Contact forces on a line: energy bounds for AAABC with masses 1 : 6 : 3

Particles on a continuous line, at zero total momentum, have H = Σpᵢ²/2mᵢ − Σgᵢⱼ δ(xᵢ − xⱼ), with ħ = 1, masses m_A = 1, m_B = 6 and m_C = 3, and couplings g_AA = −1, g_AB = 1, g_AC = 2 and g_BC = 1. Like particles are bosons. Bound the bottom E of the spectrum of AAABC, and test its stability.

Bounds given as decimals are rounded outwards (lower ones down, upper ones up), and decimal values of ε down. Percentages come from the printed numbers.

Pairs. If the kinetic energy is shared out as Σaᵢⱼpᵢⱼ², with pᵢⱼ conjugate to xᵢ − xⱼ, each attractive pair contributes at least −g²/4a. With μ the reduced mass, the naive a = 1/(8μ) drops the pairs' overall motion, and Hall and Post's a = (mᵢ + mⱼ)/(2μΣm) does not. Their optimized version also mixes spectators' momenta into each pᵢⱼ (particles are numbered alphabetically). Percentages are gaps to the best upper bound, relative to its size.
The attractive pairs AB, AC and BC get a = (7/48, 1/6, 1/16) and E ≥ 3 × (−12/7) + 3 × (−6) − 4 = −190/7 (284%), or a = (49/144, 2/9, 3/16) and E ≥ 3 × (−36/49) + 3 × (−9/2) − 4/3 ≥ −17.038 (141%). With p₁₄ = (p₁ − p₄)/2 − (46/137)(p₂ + p₃) − (38/137)p₅, p₁₅ = (p₁ − p₅)/2 − (47/135)(p₂ + p₃) − (13/45)p₄ and p₄₅ = (p₄ − p₅)/2 − (1/59)(p₁ + p₂ + p₃), the shares can be a = (0.23735, 0.46457, 0.15259), rounded down, and E ≥ −11.256 (59%).

Orderings. Cut space into the orderings of the particles, and split each contact's g into shares y and y′ for the two orderings that meet there. In one ordering, give the particles numbers u that step up by y from left to right. Completing the squares |∂ᵢΨ + 2mᵢuᵢΨ|², with Σmu shifted to 0, absorbs those shares and leaves the energy ε = −2[Σmu² − (Σmu)²/Σm], so E ≥ min ε. One choice is y = g/2. Another is Barta's, 2mᵢuᵢ = −∂ᵢ ln ψ for ψ = exp(−Σκᵢⱼ|xᵢ − xⱼ|) with κ = μg, and then ε is ψ's local energy. Mirror images are counted together.
Here κ = −1/2 (AA), 6/7 (AB), 3/2 (AC) and 2 (BC).
ordering | ε for y = g/2 | 2mu from ψ | its ε
AAABC | −17/8 | −19/14, −33/14, −47/14, 4/7, 13/2 | −16.404
AAACB | −41/8 | −19/14, −33/14, −47/14, 5/2, 32/7 | −12.118
AABAC | −89/8 | −19/14, −33/14, −8/7, −23/14, 13/2 | −12.199
AABCA | −131/24 | −19/14, −33/14, −8/7, 7/2, 19/14 | −6.771
AACAB | −467/24 | −19/14, −33/14, −1/2, −5/14, 32/7 | −5.546
AACBA | −155/24 | −19/14, −33/14, −1/2, 20/7, 19/14 | −5.342
ABAAC | −11/2 | −19/14, −20/7, −9/14, −23/14, 13/2 | −10.199
ABACA | −113/6 | −19/14, −20/7, −9/14, 7/2, 19/14 | −4.771
ACAAB | −227/24 | −19/14, −7/2, 9/14, −5/14, 32/7 | −4.975
BAAAC | −17/8 | −32/7, 5/14, −9/14, −23/14, 13/2 | −10.404
Halving is limited by AACAB, where u = (0, −1/2, 1/2, 3/2, 2) and E ≥ −2[109/4 − (29/2)²/12] = −467/24 (176%). Barta's choice is limited by AAABC, and gives E ≥ −16.404 (132%).

Best shares. Maximizing min ε, with y + y′ ≥ g at each contact, is a convex problem, whose solution is rounded here. The last column compares its multipliers with the orderings' probabilities in the best one-term trial state, each rounded so that they add up to 1.
ordering | y | ε | probability
AAABC | −0.5, −0.5, 1.26, 0.7 | −7.401 | 0.090 / 0.049
AAACB | −0.5, −0.5, 1.45, 0.3 | −7.312 | 0.082 / 0.060
AABAC | −0.5, 0.79, −0.26, 1.29 | −7.407 | 0.090 / 0.061
AABCA | −0.5, 1.01, 0.56, 0.71 | −7.327 | 0.207 / 0.221
AACAB | −0.5, 0.87, 0.55, 0.26 | −7.368 | 0.072 / 0.078
AACBA | −0.5, 1.09, 0.44, 0.74 | −7.418 | 0.200 / 0.234
ABAAC | 0.39, 0.21, −0.5, 1.47 | −7.345 | 0.056 / 0.048
ABACA | 0.55, −0.01, 0.91, 0.53 | −7.431 | 0.139 / 0.175
ACAAB | 0.39, 1.13, −0.5, 0.45 | −7.379 | 0.046 / 0.058
BAAAC | 0.61, −0.5, −0.5, 1.61 | −7.350 | 0.018 / 0.016
So E ≥ −7.431, and with six decimals in y, E ≥ −7.379 (4.5%, 0.1 s).

Upper bounds. The state exp(−Σ c × gap between neighbours) is continuous if each rate c depends only on the two groups that the gap separates, and an ordering then has weight Π1/c, as does its mirror image.
Barta's ψ has c = 19/14 (A|AABC), 32/7 (B|AAAC), 13/2 (C|AAAB), 26/7 (AA|ABC), 59/14 (AB|AAC), 34/7 (AC|AAB) and 99/14 (BC|AAA), and the weighted mean of its unrounded ε gives E ≤ −6.801. Rates (1.6, 4.8, 5.8, 3.8, 4.8, 5.1, 6.3) give −7.010, and a sum of six such terms gives −7.061 (2.2 s).

Result. The same method bounds the fragments, whose energies are the break-up thresholds. For the whole cluster, −7.379 ≤ E ≤ −7.061. The thresholds obey E(AABC) ≥ −5.958, E(ABC) + E(AA) ≥ −3.871, E(AAAC) ≥ −3.123 and E(AAC) + E(AB) ≥ −2.906, and the rest are no lower than the last, so AAABC is stable by at least 1.1.